Ground-state bootstrap of a Kerr oscillator and one linear mode with one-photon driving

Bosonic modes a and b have, with no cut-off on the number of quanta,
  H = a†²a² − 4a†a − (a† + a) + b†b − 0.5(a†b + b†a) − 0.25(a†²b + b†a²).
Bound its lowest eigenvalue E₀ on both sides.

Bounds, including derived ones, are rounded outwards (lower ones down, upper ones up). Widths and growth factors come from the printed numbers, and keep two significant digits.

Means are taken in a ground state, averaged over complex conjugation, so they are real. The equations of motion are
  [a, H] = 2a†a² − 0.5a†b − 4a − 0.5b − 1
  [b, H] = −0.25a² − 0.5a + b
Stationarity, ⟨[O, H]⟩ = 0, gives
  O = a: 2⟨a†a²⟩ − 0.5⟨b†a⟩ − 4⟨a⟩ − 0.5⟨b⟩ − 1 = 0
  O = b: −0.25⟨a²⟩ − 0.5⟨a⟩ + ⟨b⟩ = 0
  O = a²: 4⟨a†a³⟩ − ⟨a†ab⟩ − 6⟨a²⟩ − ⟨ab⟩ − 2⟨a⟩ − 0.5⟨b⟩ = 0
  O = a†b: −2⟨a†b†a²⟩ − 0.25⟨a†a²⟩ + 0.5⟨b†ab⟩ − 0.5⟨a†a⟩ + 5⟨b†a⟩ + 0.5⟨b†b⟩ + ⟨b⟩ = 0
  O = ab: 2⟨a†a²b⟩ − 0.25⟨a³⟩ − 0.5⟨b†²a⟩ − 0.5⟨a²⟩ − 3⟨ab⟩ − 0.5⟨b²⟩ − ⟨b⟩ = 0
No operator lowers the ground energy, so ⟨O†[H, O]⟩ ≥ 0:
  O = a: −2⟨a†²a²⟩ + 0.5⟨b†a²⟩ + 4⟨a†a⟩ + 0.5⟨b†a⟩ + ⟨a⟩ ≥ 0
  O = a†: 2⟨a†²a²⟩ − 0.5⟨b†a²⟩ − 0.5⟨b†a⟩ − ⟨a⟩ − 4 ≥ 0
  O = b: 0.25⟨b†a²⟩ + 0.5⟨b†a⟩ − ⟨b†b⟩ ≥ 0
  O = b†: −0.25⟨b†a²⟩ − 0.5⟨b†a⟩ + ⟨b†b⟩ + 1 ≥ 0
  O = a†a: ⟨b†a²⟩ + 0.5⟨b†a⟩ + ⟨a⟩ ≥ 0
  O = a†b: 2⟨a†²b†a²b⟩ + 0.25⟨a†b†a³⟩ − 0.5⟨b†²a²b⟩ + 0.5⟨a†b†a²⟩ − ⟨a†b†ab⟩ − 0.5⟨b†²ab⟩ + 0.25⟨b†a²⟩ − ⟨b†ab⟩ + 0.5⟨b†a⟩ − 5⟨b†b⟩ ≥ 0

For a short certificate, H equals −10.5 + v†Gv, where the positive pivots of G's Gaussian elimination show that it is a sum of squares:
  v = (a², b, a†a, b†, a, a†, 1), G = [0.1052, −0.25, 0, 0, −0.01499, 0, 0.1324; −0.25, 0.96856, −0.1532, 0, −0.4035, −0.0584, 0.481; 0, −0.1532, 0.8948, 0.1532, 0.50769, −0.4927, −2.942; 0, 0, 0.1532, 0.03144, 0.0584, −0.0965, −0.481; −0.01499, −0.4035, 0.50769, 0.0584, 0.6558, −0.1324, −1.999; 0, −0.0584, −0.4927, −0.0965, −0.1324, 0.3334, 1.4917; 0.1324, 0.481, −2.942, −0.481, −1.999, 1.4917, 10.13516], pivots ≈ 0.11, 0.37, 0.83, 0.0032, 0.0082, 0.0025, 0.014
So E₀ ≥ −10.5.

By themselves, squares O†O with O above weight 2 add nothing, since their leading terms can't cancel. They count in the rows that impose both ⟨O†O⟩ ≥ 0 and ⟨O†[H, O]⟩ ≥ 0. The weights are 1 for a and 2 for b. The table has the least and greatest ⟨H⟩ that the constraints allow, for all O up to a weight, from exactly checked semidefinite duals. The width between them is relative to 1.17, the best upper bound's gain over the best coherent state, whose energy is about −9.082.

constraints | free moments | lower | upper | width | seconds
squares only | 16 | −10.389 | none | — | 0.02
both, weight 2 | 15 | −10.389 | −3.199 | 6.1 | 0.03
both, weight 3 | 38 | −10.281 | −5.966 | 3.7 | 0.3
both, weight 4 | 66 | −10.2471325 | −10.24667 | 4.0×10⁻⁴ | 0.7
both, weight 5 | 115 | −10.24712955 | −10.24712927 | 2.4×10⁻⁷ | 6

A trial state with 30 oscillator states a mode gives E₀ ≤ −10.24712953. With constraints left out at weight 4, each bound's distance from the opposite end of the best interval, [−10.24712955, −10.24712953], grows by the factor in brackets:

restriction | lower | upper
O above weight 2 only annihilates | −10.332 (×29000) | −8.060 (×4800)
O above weight 2 has at most one creation operator | −10.24728 (×51) | −10.226 (×46)
no O above weight 2 mixes modes | −10.278 (×10000) | −8.428 (×4000)
⟨O†[H, O]⟩ ≥ 0 only to weight 3, stationarity kept | −10.2523 (×1700) | −9.871 (×820)
⟨O†O⟩ only to weight 3 | −10.2494 (×760) | −10.229 (×39)

With ⟨H⟩ at most the trial state's energy, the constraints bound other means, beside uncertified values.

mean of | certified at weight 4 | an optimum with squares only
a†a | [3.18306, 3.18308] | 3.21
b†b | [2.13544, 2.13549] | 2.19
a†²a² | [8.14990, 8.15002] | 8.09
a† + a | [3.39083, 3.39087] | 3.29
a†² + a² | [4.76197, 4.76204] | 4.30
a†b + b†a | [5.10085, 5.10094] | 5.12
a†b† + ab | [4.58859, 4.58868] | 4.44
a†b†ab | [6.42321, 6.42335] | not fixed

The best coherent state, rounded to a = 1.7 and b = 1.6, gives E₀ ≤ −9.079. The ratio ⟨a†²a²⟩/⟨a†a⟩² is in [0.8043, 0.8044], so the number distribution is narrower than Poisson's. The variance of a + a† is in [0.6300, 0.6305], below the vacuum's 1. The covariance of a†a and b†b is negative, in [−0.37423, −0.37388].